Quantum bond vibrations in a C₂₁H₁₅⁺ skeleton with one four-membered ring, one five-membered ring and two six-membered rings

In a Su–Schrieffer–Heeger model without Coulomb terms, 20 π electrons in all, each of spin ½, move on 21 carbon atoms, bonded along 1–2–3–4–5–6–7–8–9–10–11–12–13–14–15–16–5, 6–13, 7–10, 15–17–18–19–20–21–17. The one-electron matrix h has −t on each of the 24 bonds, and each t is the coordinate of its own untruncated oscillator, with the potential (t − 1)²/κ and the quantum ω. In units of an unstrained bond's hopping, κ = 1 and ω = 0.05. Enclose the ground energy E, counted from the free oscillators' zero-point energy.

Bounds are rounded outwards (lower ones down, upper ones up), and both terms of a bond's energy are rounded so as to lower it. The tables' gaps come from the printed numbers.

At t = 1, det(x + h) = (x − 1)(x + 1)(x² + x − 1)(x¹⁷ − x¹⁶ − 21x¹⁵ + 20x¹⁴ + 176x¹³ − 158x¹² − 756x¹¹ + 632x¹⁰ + 1771x⁹ − 1357x⁸ − 2205x⁷ + 1514x⁶ + 1285x⁵ − 767x⁴ − 242x³ + 127x² + 7x − 2). The occupied Hückel levels are −2.529, −2.231, −1.953, −1.713, −1.439, −1.290, −1.000, −0.618, −0.531, −0.509, which before rounding give −27.627. A Lewis structure that doubles 1–2, 3–4, 5–16, 7–10, 8–9, 11–12, 13–14, 15–17, 18–19, 20–21, at t = 2, gives E ≤ −10·3 = −30.

At any geometry the electrons' energy is at least −tr|X| − μ, with X = h − μ, and tr|X| ≤ tr(A + XA⁻¹X)/2 for every matrix A > 0. That is quadratic in the t's, so H lies above a set of softened harmonic oscillators. For μ = 0 and a diagonal A, each atom adds −A/2. A bond gains −ct², with c the mean of 1/A on its two atoms, and its ground energy is −c/(1 − κc) + (ω/2)(√(1 − κc) − 1).
A = 2.5, as in McClelland's bound, gives E ≥ −21·1.25 − 24(0.6667 + 0.0057) = −42.3876. Better, take A = 1.9 on the one atom with one bond, 2.4 on the 13 atoms with two bonds and 2.8 on the seven atoms with three bonds:
one bond of type 1–2: c = 215/456, 1 − κc = 241/456, energy −0.8922 − 0.0069
seven bonds of type 2–2: c = 5/12, 1 − κc = 7/12, energy −0.7143 − 0.006
eleven bonds of type 2–3: c = 65/168, 1 − κc = 103/168, energy −0.6311 − 0.0055
five bonds of type 3–3: c = 5/14, 1 − κc = 9/14, energy −0.5556 − 0.005
So E ≥ −(1·1.9 + 13·2.4 + 7·2.8)/2 − 1·0.8991 − 7·0.7203 − 11·0.6366 − 5·0.5606 = −42.0968.

From above, relaxing the bonds to t = 1 + κp, with p the bond order, moves the levels to −3.87, −3.46, −3.07, −2.75, −2.35, −1.98, −1.72, −1.13, −1.09, −0.80, at an elastic cost of 8.462. From the unrounded levels, that determinant gives E ≤ −35.973, and mixing in states with one phonon and one electron–hole pair gives E ≤ −36.032 (50 ms). The unrounded levels' HOMO–LUMO gap goes from 0.394 to 0.614. The tables give upper minus lower bound relative to the upper bound's gain over Hückel, here 8.405. The choice A = |X|, with μ at the Fermi level, makes the inequality exact at one geometry. At the relaxed one its diagonal is 1.80, 2.29, 2.12, 2.13, 2.42, 2.41, 2.19, 1.86, 1.90, 2.19, 2.21, 2.01, 2.47, 2.01, 2.45, 2.05, 2.27, 2.03, 2.05, 2.05, 2.03. The first two rows are worked above, and the last bound is a separate certificate with a full matrix A.
A | E ≥ | gap
a number | −42.3876 | 76%
by number of bonds | −42.0968 | 72%
|X| with every t ≈ 1.57 | no bound: the oscillators are unstable | undefined
|X| at the relaxed geometry | no bound: the oscillators are unstable | undefined
optimized (0.6 s) | −36.472 | 5.2%

The optimized A leaves frequencies of 0.03 to 0.81 times ω. Against the determinant it loses 0.499, 46% of that in the potential's minimum and 54% in zero-point energy, while the phonon admixture gains 0.059. Uncertified:
bonds | Hückel p | relaxed t | mean t in the lower bound
1–2 | 0.86 | 1.93 | 1.92
2–3 | 0.50 | 1.37 | 1.37
3–4 | 0.76 | 1.86 | 1.84
4–5 | 0.49 | 1.39 | 1.39
5–6 | 0.48 | 1.46 | 1.47
5–16 | 0.62 | 1.69 | 1.68
6–7 | 0.60 | 1.67 | 1.59
6–13 | 0.48 | 1.44 | 1.48
7–8 | 0.47 | 1.43 | 1.36
7–10 | 0.35 | 1.29 | 1.41
8–9 | 0.59 | 1.67 | 1.70
9–10 | 0.47 | 1.47 | 1.37
10–11 | 0.61 | 1.61 | 1.59
11–12 | 0.69 | 1.71 | 1.71
12–13 | 0.50 | 1.46 | 1.49
13–14 | 0.63 | 1.68 | 1.62
14–15 | 0.57 | 1.53 | 1.58
15–16 | 0.60 | 1.56 | 1.55
15–17 | 0.43 | 1.48 | 1.44
17–18, 17–21 | 0.57 | 1.53 | 1.51
18–19, 20–21 | 0.69 | 1.74 | 1.70
19–20 | 0.60 | 1.54 | 1.50

one change | range of relaxed t | E ≥, relaxed A | E ≥, optimized A | E ≤ | gap
ω = 0.03 | as above | unstable | −36.367 | −36.009 | 4.3%
ω = 0.3 | as above | unstable | −37.728 | −36.266 | 17%
ω = 0.5 | as above | unstable | −38.615 | −36.414 | 25%
ω = 1 | as above | unstable | −40.583 | −36.703 | 43%
κ = 0.1 | 1.03 to 1.09 | −28.495 | −28.494 | −28.460 | 4.1%
κ = 0.2 | 1.07 to 1.18 | −29.363 | −29.360 | −29.295 | 3.9%
κ = 0.3 | 1.10 to 1.27 | −30.232 | −30.227 | −30.132 | 3.8%
κ = 1.2 | 1.25 to 2.13 | unstable | −38.330 | −37.755 | 5.7%
κ = 1.5 | 1.20 to 2.43 | unstable | −41.152 | −40.443 | 5.5%